An electron in a layer with image forces and an electric field: hypervirial bounds

In effective atomic units, H = −½ d²/dz² − 0.25/z + 0.02z acts in the 1D continuum region 0 < z < 6, with ψ = 0 on both walls. The 1/z term is the attraction to an image charge. The electric force is 0.02, towards the left wall. Use moments of the density to locate E, the second level, and its force on the wall at z = R = 6, meaning −∂E/∂R at fixed potential.

Bounds, including intermediate ones, are rounded outwards (lower ones down, upper ones up). Gaps come from the printed numbers.

With z = 6x and e = 72E, u = ψ obeys −u″ + Qu = eu, where Q = −3/x + (216/25)x. Let ∫u² dx = 1 and w = u′(1)². For g(0) = 0, the commutator with g∂ + ∂g gives ⟨Dg⟩ = g(1)w, where Dg = ½g‴ + 2(e − Q)g′ − Q′g. So
  g = x: w = 2e + 3⟨1/x⟩ − (648/25)⟨x⟩
  g = x²: w = 4e⟨x⟩ + 9 − (216/5)⟨x²⟩
  g = x³: w = 6e⟨x²⟩ + 3 + 15⟨x⟩ − (1512/25)⟨x³⟩
  g = x⁴: w = 8e⟨x³⟩ + 12⟨x⟩ + 21⟨x²⟩ − (1944/25)⟨x⁴⟩
  g = x⁵: w = 10e⟨x⁴⟩ + 30⟨x²⟩ + 27⟨x³⟩ − (2376/25)⟨x⁵⟩
  g = x⁶: w = 12e⟨x⁵⟩ + 60⟨x³⟩ + 33⟨x⁴⟩ − (2808/25)⟨x⁶⟩
  g = x⁷: w = 14e⟨x⁶⟩ + 105⟨x⁴⟩ + 39⟨x⁵⟩ − (648/5)⟨x⁷⟩
  g = x⁸: w = 16e⟨x⁷⟩ + 168⟨x⁵⟩ + 45⟨x⁶⟩ − (3672/25)⟨x⁸⟩
If Dg > 0 inside and g(1) ≤ 0, the two sides have opposite signs, so no level has that e. Dg is linear in e, so checking two energies excludes all between. The windows below are placed knowing the levels, from local-energy bounds.

g = −12x² + 63x³ − 113x⁴ + 85x⁵ − 23x⁶ has g(1) = 0 and
  x·Dg = e(−48x² + 378x³ − 904x⁴ + 850x⁵ − 276x⁶) + 81x − 411x² + (3477/5)x³ − (72381/25)x⁴ + (200697/25)x⁵ − (40392/5)x⁶ + (64584/25)x⁷.
At e = 13 that is 81x − 1035x² + (28047/5)x³ − (366181/25)x⁴ + (476947/25)x⁵ − (58332/5)x⁶ + (64584/25)x⁷, which stays above 1.3x on 0 < x < 1, coming closest near x = 0.59.
At e = 19 that is 81x − 1323x² + (39387/5)x³ − (501781/25)x⁴ + (604447/25)x⁵ − (66612/5)x⁶ + (64584/25)x⁷, which stays above 0.18x on 0 < x < 1, coming closest near x = 0.72.
This excludes 13 ≤ e ≤ 19.

g = 2x − 27x² − 57x³ + 869x⁴ − 2432x⁵ + 3008x⁶ − 1766x⁷ + 403x⁸ has g(1) = 0 and
  x·Dg = e(4x − 108x² − 342x³ + 6952x⁴ − 24320x⁵ + 36096x⁶ − 24724x⁷ + 6448x⁸) + 6 − 414x + (238029/25)x² − (267723/5)x³ + (2956584/25)x⁴ − (3843486/25)x⁵ + (5749182/25)x⁶ − (7993089/25)x⁷ + (1144368/5)x⁸ − (1479816/25)x⁹.
At e = 20 that is 6 − 334x + (184029/25)x² − (301923/5)x³ + (6432584/25)x⁴ − (16003486/25)x⁵ + (23797182/25)x⁶ − (20355089/25)x⁷ + (1789168/5)x⁸ − (1479816/25)x⁹, which stays above 1 on 0 < x < 1, coming closest near x = 0.04.
At e = 29 that is 6 − 298x + (159729/25)x² − (317313/5)x³ + (7996784/25)x⁴ − (21475486/25)x⁵ + (31918782/25)x⁶ − (25917989/25)x⁷ + (2079328/5)x⁸ − (1479816/25)x⁹, which stays above 0.22 on 0 < x < 1, coming closest near x = 0.17.
This excludes 20 ≤ e ≤ 29.

Local-energy bounds show that the second level is the only one between e = 29 and 58, with the next Δ ≈ 48.2 higher. For each degree of g, linear programs extend chains of excluded windows inwards from those two values until the steps become small, each aimed part of the way to the known level and checked exactly. On what is left, any g with g(1) = 1 puts w between the extremes of Dg.
degree | new windows | e ≥ | e ≤ | gap/Δ | w ≥ | w ≤ | seconds
4 | 0 | 29 | 58 | 0.60 | – | – | 0.05
6 | 0 | 29 | 58 | 0.60 | – | – | 0.07
8 | 3 | 30 | 58 | 0.58 | – | – | 0.2
10 | 9 | 33.3 | 41.8 | 0.18 | 62 | 82 | 0.4
12 | 15 | 34.1 | 36.2 | 0.044 | 64.6 | 69.5 | 0.7
14 | 13 | 34.19 | 35.18 | 0.021 | 64.7 | 67.1 | 0.7
16 | 11 | 34.21 | 34.90 | 0.014 | 64.7 | 66.4 | 0.8
The best of these give 0.4751 ≤ E ≤ 0.4848, and the force w/(2R³) = w/432 lies between 0.1497 and 0.1538.

The eigenfunction has e ≈ 34.31, ⟨1/x⟩ ≈ 3.229, ⟨x⟩ ≈ 0.5133 and ⟨x²⟩ ≈ 0.3342 (uncertified), so the first relation reads w ≈ 68.62 + 9.69 − 13.30 ≈ 65.0.